Spectral gap of a quantum graph with ten vertices and 18 wires

The wires are AB, AC, AD, BE, BF, BJ, CI, DJ, EG, FJ, GI, HJ of length 1; CG, DG, EF, EH, FI, HI of length 3. The Hamiltonian is −d²/dx², with ψ continuous and outgoing slopes that add up to zero at each vertex, so λ₁ = 0. Bound the gap λ₂. Does an extra wire raise it or lower it?

Bounds are rounded outwards (lower ones down, upper ones up). Percentages and ratios come from the printed bounds.

No single cut disconnects the graph, so rearrangement compares it with a ring of the same length 30: λ₂ ≥ π²/225 ≥ 0.0438.

From above, take ψ linear on each wire, with A = 3, B = −5, C = 12, D = 0, E = −4, F = −8, G = 9, H = −9, I = 9, J = −7.

wire | ℓ | ∫ψ′² | ∫ψ | ∫ψ²
AB | 1 | 64 | −1 | 19/3
AC | 1 | 81 | 15/2 | 63
AD | 1 | 9 | 3/2 | 3
BE | 1 | 1 | −9/2 | 61/3
BF | 1 | 9 | −13/2 | 43
BJ | 1 | 4 | −6 | 109/3
CG | 3 | 3 | 63/2 | 333
CI | 1 | 9 | 21/2 | 111
DG | 3 | 27 | 27/2 | 81
DJ | 1 | 49 | −7/2 | 49/3
EF | 3 | 16/3 | −18 | 112
EG | 1 | 169 | 5/2 | 61/3
EH | 3 | 25/3 | −39/2 | 133
FI | 3 | 289/3 | 3/2 | 73
FJ | 1 | 1 | −15/2 | 169/3
GI | 1 | 0 | 9 | 81
HI | 3 | 108 | 0 | 81
HJ | 1 | 4 | −8 | 193/3
all | 30 | 648 | 3 | 4003/3

With its mean removed, λ₂ ≤ 648/(4003/3 − 3²/30) = 19440/40021 ≤ 0.4858.

On all such functions, ∫ψ′² − 0.48∫ψ² has the diagonal (2.52, 3.36, 1.533, 1.533, 1.387, 1.387, 1.387, 0.5467, 1.387, 3.36) and the off-diagonals −1.08 for ℓ = 1 and −0.5733 for ℓ = 3. Of its pivots 2.52, 2.90, 0.997, 0.707, 0.855, −0.575, 7.16, 0.526, 2.06, 0.132, one is negative, so these functions' gap exceeds 0.48. The rest of a general ψ vanishes at the vertices, adds its energy without a cross term, and costs at least π²/9. By Cauchy–Schwarz, 1/λ₂ ≤ 1/0.48 + 9/π², so λ₂ ≥ 0.3338. Dividing the wires into equal elements, the same two arguments give:

length | nodes | lower | upper | width/upper | time
1 | 22 | 0.386 | 0.403 | 4.2% | 3 ms
1/2 | 52 | 0.3888 | 0.3927 | 0.99% | 5 ms
1/4 | 112 | 0.38935 | 0.39032 | 0.25% | 10 ms
1/8 | 232 | 0.38948 | 0.38973 | 0.064% | 60 ms

On a wire of length ℓ, a solution of energy k² is fixed by its end values, which allows an exact count. The number of levels below k² is Σ⌊kℓ/π⌋ plus the number of negative Gaussian pivots of the vertex matrix with diagonal Σ cot kℓ and off-diagonals −1/sin kℓ.

Here every kℓ is below π, so only the pivots count.

k | pivots, A to J | count
0.62412 | 4.17, 4.85, 1.66, 1.27, 1.41, −0.879, 10.2, 0.685, 3.13, 0.00019 | 1
0.62413 | 4.17, 4.85, 1.66, 1.27, 1.41, −0.879, 10.2, 0.685, 3.13, −0.00097 | 2

The count alone gives 0.389525 ≤ λ₂ ≤ 0.389539, and its lower bound is 8.9 times the first one.

An extra wire adds both a connection and some length. The same count is repeated for four of the 45 pairs of vertices, starting where the trial ψ differs most.

added | ℓ | trial ψ at its vertices | new λ₂ ≥ | new λ₂ ≤ | change of midpoint
CH | 1 | 12, −9 | 0.44389 | 0.44390 | +14%
CH | 3 | 12, −9 | 0.40669 | 0.40670 | +4.4%
CH | 8 | 12, −9 | 0.15046 | 0.15047 | −61%
BI | 1 | −5, 9 | 0.41264 | 0.41265 | +5.9%
BI | 3 | −5, 9 | 0.39889 | 0.39890 | +2.4%
BI | 8 | −5, 9 | 0.16451 | 0.16452 | −58%
DF | 1 | 0, −8 | 0.40178 | 0.40179 | +3.1%
DF | 3 | 0, −8 | 0.38059 | 0.38061 | −2.3%
DF | 8 | 0, −8 | 0.15013 | 0.15014 | −61%
CG | 1 | 12, 9 | 0.37281 | 0.37282 | −4.3%
CG | 3 | 12, 9 | 0.32571 | 0.32572 | −16%
CG | 8 | 12, 9 | 0.14369 | 0.14370 | −63%

Among these, the largest rise is 14%, for CH of length 1, and the largest fall is 63%, for CG of length 8.